A two-electron ZnSe quantum dot in a magnetic field

Two electrons move in a continuous plane with ħω₀ = 0.5 meV of parabolic confinement and a perpendicular field of 0.5 T. ZnSe is modelled by one band with m* = 0.16, dielectric constant 9 and |g*| = 1.1, taking 1 hartree = 27211.4 meV and μ_B = 0.057884 meV/T as exact. Is the ground state a singlet or a triplet?

Bounds on ε, on energies and on the fields at which levels change order are rounded outwards (lower ones down, upper ones up). Percentages come from the printed bounds.

In meV, ½ħω_c = 0.057884 × 0.5/0.16 = 0.1808875, ħω = √(0.5² + 0.1808875²) = 0.5317145, and the effective hartree is 27211.4 × 0.16/9² = 53.75091. So the relative motion is p² + r²/4 + λ/r with λ = √(53.75091/0.5317145) = 10.05434. If λ/r raises its lowest level of angular momentum m by ε, the energy is 0.5317145(2 + m + ε) − 0.1808875m, less 1.1 × 0.057884 × 0.5 = 0.0318362 for the triplets of odd m. Only m ≥ 0 can win.

In the free state, Bazley gives ε ≥ min(λ/⟨r⟩, 2), and first order ε ≤ λ⟨r⟩/(2m + 1). The tangent 1/r ≥ 3/2a − r²/2a³ leaves an oscillator.
m | ⟨r⟩ | Bazley | a | tangent | first order
0 | √(π/2) | 2.000 | 2.8 | 5.3863 + 1(√0.0840 − 1), so 4.676 | 12.602
1 | (3/2)√(π/2) | 2.000 | 2.9 | 5.2005 + 2(√0.1755 − 1), so 4.038 | 6.301
2 | (15/8)√(π/2) | 2.000 | 3.2 | 4.7130 + 3(√0.3863 − 1), so 3.577 | 4.726
3 | (35/16)√(π/2) | 2.000 | 3.4 | 4.4357 + 4(√0.4884 − 1), so 3.231 | 3.938

Now let f be that state times n powers of r. Rayleigh–Ritz gives upper bounds, and the inner projection λ/r ≥ λ|g⟩⟨g|r|g⟩⁻¹⟨g|, on the functions g = (free Hamiltonian − energy)f, gives lower ones.
m | at λ = 0 | simple bounds | n = 8
0 | 1.063 | [3.549, 7.765] | [3.93657, 3.93658]
1 | 1.382 | [3.529, 4.733] | [3.80042, 3.80043]
2 | 1.765 | [3.667, 4.278] | [3.85831, 3.85832]
3 | 2.084 | [3.802, 4.178] | [3.94243, 3.94244]
The tangent at a = 3.6 puts m = 4 above 4.009 even with the Zeeman term, and rises by about 0.22 for each further m. So the ground state is the m = 1 triplet, with the m = 2 singlet 0.05788 to 0.05790 meV higher. Of the listed m, the simple bounds would leave m = 0, 1, 2 and 3 open.

The first five m have these energies at other fields, where a higher m may lie lower.
B (T) | ħω | λ | m = 0 | m = 1 | m = 2 | m = 3 | m = 4
0 | √(0.25 + 0²) = 0.5000 | 10.37 | [3.759, 3.760] | [3.829, 3.830] | [4.021, 4.022] | [4.296, 4.297] | [4.627, 4.628]
0.125 | √(0.25 + 0.04522²) = 0.5020 | 10.35 | [3.770, 3.771] | [3.788, 3.789] | [3.943, 3.944] | [4.167, 4.168] | [4.462, 4.463]
0.25 | √(0.25 + 0.09044²) = 0.5081 | 10.29 | [3.804, 3.805] | [3.770, 3.771] | [3.891, 3.892] | [4.065, 4.066] | [4.328, 4.329]
0.75 | √(0.25 + 0.2713²) = 0.5689 | 9.720 | [4.141, 4.142] | [3.906, 3.907] | [3.908, 3.909] | [3.911, 3.912] | [4.072, 4.073]
1 | √(0.25 + 0.3618²) = 0.6172 | 9.332 | [4.402, 4.403] | [4.071, 4.072] | [4.023, 4.024] | [3.953, 3.954] | [4.078, 4.079]
1.5 | √(0.25 + 0.5427²) = 0.7379 | 8.535 | [5.038, 5.039] | [4.519, 4.520] | [4.386, 4.387] | [4.189, 4.190] | [4.261, 4.262]

These selected pairs of levels provably change order:
m | n | between (T) | width/upper end | time
0 and 1 | 2 | not resolved | – | –
0 and 1 | 3 | not resolved | – | –
0 and 1 | 4 | 0.151 and 0.173 | 13% | 0.26 s
0 and 1 | 6 | 0.16730 and 0.16731 | 0.0060% | 0.22 s
1 and 3 | 8 | 0.76002 and 0.76003 | 0.0013% | 0.26 s
1 and 2 | 8 | 0.75990 and 0.75991 | 0.0013% | 0.28 s